BH⁵⁺ at a bond length of 4, lowest δ state: bounding the mean inverse distance from the nucleus of charge 1 from both sides by a moment bootstrap

An electron moves around two fixed nuclei on the z axis: A, of charge 5, at z = −2, and B, of charge 1, at z = 2. The boron nucleus is A, not B. The electron's distances are a from A and b from B. E is the lowest level with angular momentum 2 about the z axis. In atomic units, without the constant Coulomb energy between A and B,
  H = −∇²/2 + V, with V = −5/a − 1/b.
Take it as known from a trial state that E ≤ −1.62095. The trial state's other means are not bounds, however. The task is to bound the mean inverse distance from the nucleus of charge 1 in the exact state, without a basis set.

Use the prolate spheroidal coordinates λ = (a + b)/4 and μ = (a − b)/4, and let p = λ² − μ², so that λ ≥ 1, −1 ≤ μ ≤ 1 and V = 2μ/p − 3λ/p. The lowest state is unique and has no nodes beyond those that its symmetry forces, so it is χ times a function of λ and μ, where χ = (x + iy)². As ∇²χ = 0, ∇²(χf) = χΔf, where Δf = ∇²f + 2∇χ·∇f/χ. Then
  |∇λ|² = (λ² − 1)/(4p), |∇μ|² = (1 − μ²)/(4p), ∇λ·∇μ = 0, Δλ = 3λ/(2p), Δμ = −3μ/(2p).
The quantity to bound is the mean of O = λ/(2p) + μ/(2p). In the trial state, which comes from a large variational calculation, this mean is about 0.2348 (computed).

Let ψ be the lowest state, ⟨X⟩ the mean of X with weight |ψ|², and g = ∇ ln(ψ/χ). For any function f, ⟨f(H − E)⟩ = 0, which after integrating by parts reads
  ⟨f|g|²/2 + f(V − E) − Δf/4⟩ = 0.
For any vector field Y, integrating by parts gives
  ⟨Y·g + div Y/2⟩ = 0,
where div includes the weight |χ|², so that div(h∇v) = ∇h·∇v + hΔv. Here Y and ∇f must stay bounded near the charges, have no jumps, and grow at most like a power, so that no boundary term is left. The bootstrap keeps a few of these identities, forgets that they come from a wave function, and allows any probability distribution of the configuration and of g that satisfies them. The bound is the most extreme mean of any allowed distribution. An identity that this distribution already satisfies can't improve it alone. One that it violates may not either, if other distributions tie with it. To prove a bound, add the identities with multipliers, so that f and Y become sums. Completing the square in g gives
  ⟨f(V − E) − Δf/4 + div Y/2 − |Y|²/(2f)⟩ ≤ 0, provided that f ≥ 0.
As f ≥ 0, this stays true with E raised to −1.62095. Call the function in these brackets U. Then if O + U ≥ C everywhere, ⟨O⟩ ≥ C, and if O − U ≤ C everywhere, ⟨O⟩ ≤ C. “Proved” means that this was verified rigorously for all configurations by Bernstein subdivision. Proved bounds are rounded outwards. Limits are for ε → 0⁺, and a vanishing probability can still add to a mean that is large there. The distributions are rounded, so they meet even the kept identities only to within about 3% of their terms.

Each round scans a list of 26 simple identities for single additions, taking each f with its matching Y. It also looks for groups, by adding all the identities up to some degree and, if they gain, dropping the least useful in turn. It sets aside additions that gain too little, are numerically doubtful, or would bring more than 6 new identities or 14 in all. Of the rest it keeps the one with the largest estimate of ln(old gap/new gap)/(n + 1), even if another has a better bound. Here n is the number of identities added, and the gap is to the trial state's mean of O. Any other additions shown are picked afterwards, and only if their bounds are worse and don't nearly tie. The tests on the distributions also come afterwards, and play no part in the choice.

First the lower bound. Start with (1) and (2):
  (1) f = 1: ⟨|g|²⟩/2 + 2⟨μ/p⟩ − 3⟨λ/p⟩ − E = 0.
  (2) Y = ∇λ: ⟨∇λ·g⟩ + 3⟨λ/p⟩/4 = 0.
These alone give nothing beyond the range of O itself (computed).

Round 1. Some of the candidate identities:
  (3) Y = ∇μ: ⟨∇μ·g⟩ − 3⟨μ/p⟩/4 = 0.
  (4) Y = μ∇μ: ⟨μ∇μ·g⟩ + ⟨1/p⟩/8 − 7⟨μ²/p⟩/8 = 0.
  (5) Y = μ∇λ: ⟨μ∇λ·g⟩ + 3⟨λμ/p⟩/4 = 0.
Adding identities to those kept so far would give (computed):
  (3): ⟨O⟩ ≥ 0.232
  (4): ⟨O⟩ ≥ 0.089
  (5): no gain (meaning under about 1% of what is left to gain)
Keep (3). With f = 0.9999 and Y = 3.333∇λ + 3.333∇μ, ⟨O⟩ ≥ 0.232 is proved.
The allowed distribution with the smallest ⟨O⟩ is about this one (computed), which no wave function has:
  probability 0.588 at λ = 2, μ = −1 (on the axis, 2.0 from A), with g = −3.33∇λ − 3.33∇μ
  probability 0.19 at λ = 1, μ = −0.5 (between A and B, 1.0 from A), with g = −3.33∇λ − 3.33∇μ
  probability 0.16 at λ = 2, μ = 0 (in the midplane), with g = −3.33∇λ − 3.33∇μ
  probability 0.062 at λ = 1, μ = 0 (between A and B, in the midplane), with g = −3.33∇λ − 3.33∇μ

Round 2. Some of the candidate identities, tested on this distribution with E = −1.62095:
  (4) as above.
    Here the left side is 0.079 + 0.069 − 0.227 ≈ −0.079.
  (5) as above.
    Here the left side is 0.490 − 0.389 ≈ 0.101.
  (6) Y = μ²∇λ: ⟨μ²∇λ·g⟩ + 3⟨λμ²/p⟩/4 = 0.
    Here the left side is −0.490 + 0.342 ≈ −0.148.
  (7) f = μ: ⟨μ|g|²⟩/2 + 3⟨μ/p⟩/8 − 3⟨λμ/p⟩ + 2⟨μ²/p⟩ − E⟨μ⟩ = 0.
    Here the left side is −0.95 − 0.12 + 1.56 + 0.52 − 1.11 ≈ −0.10.
  (8) f = λ: ⟨λ|g|²⟩/2 − 3⟨λ/p⟩/8 − 3⟨λ²/p⟩ + 2⟨λμ/p⟩ − E⟨λ⟩ = 0.
    Here the left side is 2.42 − 0.30 − 3.78 − 1.04 + 2.83 ≈ 0.13.
  (9) Y = λ∇λ: ⟨λ∇λ·g⟩ + 7⟨λ²/p⟩/8 − ⟨1/p⟩/8 = 0.
    Here the left side is −1.18 + 1.10 − 0.07 ≈ −0.15.
  (10) Y = λ∇μ: ⟨λ∇μ·g⟩ − 3⟨λμ/p⟩/4 = 0.
    Here the left side is −0.276 + 0.389 ≈ 0.113.
Adding identities to those kept so far would give (computed):
  (4): no gain
  (5): no gain
  (6): no gain
  (4), (5), (7), (8), (9) and (10): ⟨O⟩ ≥ 0.23429
  (5) and (7): no gain
Keep (4), (5), (7), (8), (9) and (10). Leaving one of them out would give, for example (computed):
  (4), (5), (7), (8) and (9) alone: no gain
  (4), (5), (7), (8) and (10) alone: ⟨O⟩ ≥ 0.23223
With f = 1.00485 + 0.2433λ − 0.2915μ and Y = (3.3834 + 0.876λ − 1.064μ)∇λ + (3.027 + 0.85λ − 1.04μ)∇μ, ⟨O⟩ ≥ 0.23426 is proved.
The allowed distribution with the smallest ⟨O⟩ is about this one (computed), which no wave function has:
  probability 0.77 at λ = 1.48, μ = −0.54 (1.9 from A), with g = −3.45∇λ − 3.18∇μ
  probability 0.17 at λ = 2.01, μ = −1 (on the axis, 2.0 from A), with g = −3.48∇λ − 3.23∇μ
  probability 0.042 at λ = 2.17, μ = 0.15 (4.0 from B), with g = −3.44∇λ − 3.17∇μ
  probability 0.01 at λ = 1, μ = −0.91 (between A and B, 0.18 from A), with g = −3.45∇λ − 3.19∇μ
  probability 0.008 at λ = 2.4, μ = 0.4 (4.0 from B), with g = −3.44∇λ − 3.16∇μ
  probability 0.02ε at λ = 1/ε + 1, μ = 0 (far away, in the midplane), with g = −3.6∇λ − 3.49∇μ

Round 3. Some of the candidate identities, tested on this distribution with E = −1.62095:
  (11) f = λμ: ⟨λμ|g|²⟩/2 + 2⟨λμ²/p⟩ − 3⟨λ²μ/p⟩ − E⟨λμ⟩ = 0.
    Here the left side is −1.36 + 0.67 + 2.25 − 1.53 ≈ 0.03.
  (12) Y = λμ∇λ: ⟨λμ∇λ·g⟩ + 7⟨λ²μ/p⟩/8 − ⟨μ/p⟩/8 = 0.
    Here the left side is 0.615 − 0.655 + 0.041 ≈ 0.001.
  (6) as above.
    Here the left side is −0.271 + 0.252 ≈ −0.019.
Adding identities to those kept so far would give (computed):
  (11) and (12): ⟨O⟩ ≥ 0.23436
  (6): ⟨O⟩ ≥ 0.23457
  (12): no gain
Keep (6). With f = 1.01875 + 0.29547λ − 0.2927μ and Y = (3.44363 + 1.064λ − 1.092μ − 0.03μ²)∇λ + (3.0858 + λ − 1.06μ)∇μ, ⟨O⟩ ≥ 0.23455 is proved.
The allowed distribution with the smallest ⟨O⟩ is about this one (computed), which no wave function has:
  probability 0.502 at λ = 1.73, μ = −0.63 (2.2 from A), with g = −3.48∇λ − 3.2∇μ
  probability 0.23 at λ = 1.53, μ = −0.24 (2.6 from A), with g = −3.46∇λ − 3.16∇μ
  probability 0.2 at λ = 1.52, μ = −0.88 (1.3 from A), with g = −3.48∇λ − 3.21∇μ
  probability 0.068 at λ = 1, μ = −0.62 (between A and B, 0.76 from A), with g = −3.46∇λ − 3.17∇μ
  probability 0.029ε at λ = 1/ε + 1, μ = 0 (far away, in the midplane), with g = −3.6∇λ − 3.38∇μ

Round 4. Some of the candidate identities, tested on this distribution with E = −1.62095:
  (13) f = λ²μ: ⟨λ²μ|g|²⟩/2 + ⟨μ/p⟩/8 − ⟨λ²μ/p⟩/2 − 3⟨λ³μ/p⟩ + 2⟨λ²μ²/p⟩ − E⟨λ²μ⟩ = 0.
    Here the left side is −2.22 − 0.04 + 0.38 + 3.56 + 1.04 − 2.47 ≈ 0.25.
  (14) Y = λ²μ∇λ: ⟨λ²μ∇λ·g⟩ + ⟨λ³μ/p⟩ − ⟨λμ/p⟩/4 = 0.
    Here the left side is 1.00 − 1.19 + 0.12 ≈ −0.07.
  (12) as above.
    Here the left side is 0.607 − 0.660 + 0.041 ≈ −0.012.
  (15) f = λ²: ⟨λ²|g|²⟩/2 + ⟨1/p⟩/8 − 7⟨λ²/p⟩/8 − 3⟨λ³/p⟩ + 2⟨λ²μ/p⟩ − E⟨λ²⟩ = 0.
    Here the left side tends to +∞.
  (16) f = μ³: ⟨μ³|g|²⟩/2 − 3⟨μ/p⟩/8 + 3⟨μ³/p⟩/2 − 3⟨λμ³/p⟩ + 2⟨μ⁴/p⟩ − E⟨μ³⟩ = 0.
    Here the left side is −0.410 + 0.123 − 0.247 + 0.741 + 0.250 − 0.456 ≈ 0.001.
  (17) Y = μ³∇λ: ⟨μ³∇λ·g⟩ + 3⟨λμ³/p⟩/4 = 0.
    Here the left side is 0.187 − 0.185 ≈ 0.002.
Adding identities to those kept so far would give (computed):
  (13) and (14): no gain
  (12): no gain
  (15): ⟨O⟩ ≥ 0.234619
  (16) and (17): no gain
Keep (15). With f = 1.17776 + 0.2595λ − 0.3617μ + 0.0016λ² and Y = (3.94983 + 0.968λ − 1.321μ − 0.023μ²)∇λ + (3.53 + 0.9λ − 1.31μ)∇μ, ⟨O⟩ ≥ 0.23461 is proved.

Now the upper bound. Start with (1) and (2).
With f = 0.25 and Y = 1.67∇λ, ⟨O⟩ ≤ 0.99 is proved.
The allowed distribution with the largest ⟨O⟩ is about this one (computed), which no wave function has:
  probability 1 at λ = 2, μ = 1 (on the axis, 2.0 from B), with g = −6.68∇λ
  probability 2.1ε at λ = 1, μ = ε − 1 (at A), with g = −6.68∇λ
  probability 0.97ε at λ = 1 + ε, μ = 1 (at B), with g = −6.68∇λ

Round 1. Some of the candidate identities, tested on this distribution with E = −1.62095:
  (15) as above.
    Here the left side is 22.3 + 0.2 − 2.5 − 12.6 + 1.5 + 6.5 ≈ 15.4.
  (18) Y = λ²∇λ: ⟨λ²∇λ·g⟩ + ⟨λ³/p⟩ − ⟨λ/p⟩/4 = 0.
    Here the left side is −6.68 + 4.20 − 0.55 ≈ −3.03.
  (4) as above.
    Here the left side is 0 + 0.23 − 1.63 ≈ −1.40.
  (3) as above.
    Here the left side is 0 + 0.174 ≈ 0.174.
Adding identities to those kept so far would give (computed):
  (15) and (18): no gain
  (4): ⟨O⟩ ≤ 0.28
  (3): ⟨O⟩ ≤ 0.96
Keep (4). With f = 0.25 and Y = 1.02∇λ − 0.9μ∇μ, ⟨O⟩ ≤ 0.283 is proved.
The allowed distribution with the largest ⟨O⟩ is about this one (computed), which no wave function has:
  probability 0.9 at λ = 1.44, μ = −0.62 (1.6 from A), with g = −4.08∇λ − 2.23∇μ
  probability 0.1 at λ = 1.43, μ = 0.62 (1.6 from B), with g = −4.08∇λ + 2.23∇μ

Round 2. Some of the candidate identities, tested on this distribution with E = −1.62095:
  (3) as above.
    Here the left side is −0.162 + 0.220 ≈ 0.058.
  (19) Y = μ²∇μ: ⟨μ²∇μ·g⟩ + ⟨μ/p⟩/4 − ⟨μ³/p⟩ = 0.
    Here the left side is −0.062 − 0.073 + 0.113 ≈ −0.022.
  (10) as above.
    Here the left side is −0.234 + 0.317 ≈ 0.083.
Adding identities to those kept so far would give (computed):
  (3): ⟨O⟩ ≤ 0.274
  (3) and (19): ⟨O⟩ ≤ 0.252
  (10): ⟨O⟩ ≤ 0.276
  (19): ⟨O⟩ ≤ 0.277
Keep (3) and (19). With f = 0.627 and Y = 2.3∇λ + (1.4 − 0.96μ − 0.4μ²)∇μ, ⟨O⟩ ≤ 0.2529 is proved.
The allowed distribution with the largest ⟨O⟩ is about this one (computed), which no wave function has:
  probability 0.879 at λ = 1.49, μ = −0.52 (1.9 from A), with g = −3.67∇λ − 2.86∇μ
  probability 0.11 at λ = 1.5, μ = −1 (on the axis, 1.0 from A), with g = −3.67∇λ − 3.13∇μ
  probability 0.011 at λ = 1.5, μ = 1 (on the axis, 1.0 from B), with g = −3.67∇λ − 0.064∇μ

Round 3. Some of the candidate identities, tested on this distribution with E = −1.62095:
  (8) as above.
    Here the left side is 2.19 − 0.31 − 3.66 − 0.94 + 2.42 ≈ −0.30.
  (10) as above.
    Here the left side is −0.350 + 0.351 ≈ 0.001.
  (20) f = μ²: ⟨μ²|g|²⟩/2 − ⟨1/p⟩/8 + 7⟨μ²/p⟩/8 − 3⟨λμ²/p⟩ + 2⟨μ³/p⟩ − E⟨μ²⟩ = 0.
    Here the left side is 0.545 − 0.068 + 0.191 − 0.981 − 0.285 + 0.581 ≈ −0.017.
  (6) as above.
    Here the left side is −0.247 + 0.245 ≈ −0.002.
  (9) as above.
    Here the left side is −0.92 + 1.07 − 0.07 ≈ 0.08.
  (7) as above.
    Here the left side is −0.82 − 0.12 + 1.40 + 0.44 − 0.90 ≈ 0.00.
  (5) as above.
    Here the left side is 0.353 − 0.351 ≈ 0.002.
  (11) as above.
    Here the left side is −1.23 + 0.65 + 2.10 − 1.34 ≈ 0.18.
  (12) as above.
    Here the left side is 0.527 − 0.611 + 0.039 ≈ −0.045.
  (15) as above.
    Here the left side is 3.26 + 0.07 − 1.07 − 5.45 − 1.40 + 3.60 ≈ −0.99.
Adding identities to those kept so far would give (computed):
  (8) and (9): no gain
  (5) and (7): ⟨O⟩ ≤ 0.2517
  (11) and (12): no gain
  (5): no gain
  (6), (8), (10), (15) and (20): ⟨O⟩ ≤ 0.2404
Keep (6), (8), (10), (15) and (20). Leaving one of them out would give, for example (computed):
  (6), (8), (10) and (20) alone: ⟨O⟩ ≤ 0.2494
  (8), (10), (15) and (20) alone: ⟨O⟩ ≤ 0.2439
With f = 1.2864 − 0.082λ + 0.014λ² − 0.41μ² and Y = (4.265 − 1.5μ²)∇λ + (3.5 − 0.25λ − 1.58μ − 1.82μ²)∇μ, ⟨O⟩ ≤ 0.2405 is proved.
The allowed distribution with the largest ⟨O⟩ is about this one (computed), which no wave function has:
  probability 0.688 at λ = 1.43, μ = −0.56 (1.7 from A), with g = −3.55∇λ − 3.23∇μ
  probability 0.2 at λ = 2.04, μ = −0.58 (2.9 from A), with g = −3.62∇λ − 3.17∇μ
  probability 0.077 at λ = 2.28, μ = −1 (on the axis, 2.6 from A), with g = −3.63∇λ − 3.53∇μ
  probability 0.031 at λ = 1.2, μ = −1 (on the axis, 0.40 from A), with g = −3.46∇λ − 3.71∇μ
  probability 0.004 at λ = 1, μ = 0.8 (between A and B, 0.40 from B), with g = −3.46∇λ − 0.86∇μ

Round 4. Some of the candidate identities, tested on this distribution with E = −1.62095:
  (5) as above.
    Here the left side is 0.390 − 0.373 ≈ 0.017.
  (17) as above.
    Here the left side is 0.191 − 0.181 ≈ 0.010.
  (12) as above.
    Here the left side is 0.664 − 0.673 + 0.042 ≈ 0.033.
  (16) as above.
    Here the left side is −0.412 + 0.125 − 0.245 + 0.724 + 0.277 − 0.431 ≈ 0.038.
  (9) as above.
    Here the left side is −1.02 + 1.08 − 0.07 ≈ −0.01.
  (21) Y = λ²∇μ: ⟨λ²∇μ·g⟩ − 3⟨λ²μ/p⟩/4 = 0.
    Here the left side is −0.566 + 0.577 ≈ 0.011.
Adding identities to those kept so far would give (computed):
  (5): ⟨O⟩ ≤ 0.2398
  (12): ⟨O⟩ ≤ 0.2399
  (9): ⟨O⟩ ≤ 0.2399
  (16) and (17): ⟨O⟩ ≤ 0.2372
  (21): ⟨O⟩ ≤ 0.2397
Keep (16) and (17). Leaving one of them out would give, for example (computed):
  (17) alone: ⟨O⟩ ≤ 0.2401
  (16) alone: ⟨O⟩ ≤ 0.2396
With f = 1.9611 − 0.115λ + 0.02λ² − 0.25μ² + 0.076μ³ and Y = (6.474 − μ² + 0.24μ³)∇λ + (5.6 − 0.34λ − 1.674μ − 1.56μ²)∇μ, ⟨O⟩ ≤ 0.2373 is proved.

Together, 0.23461 ≤ ⟨O⟩ ≤ 0.2373.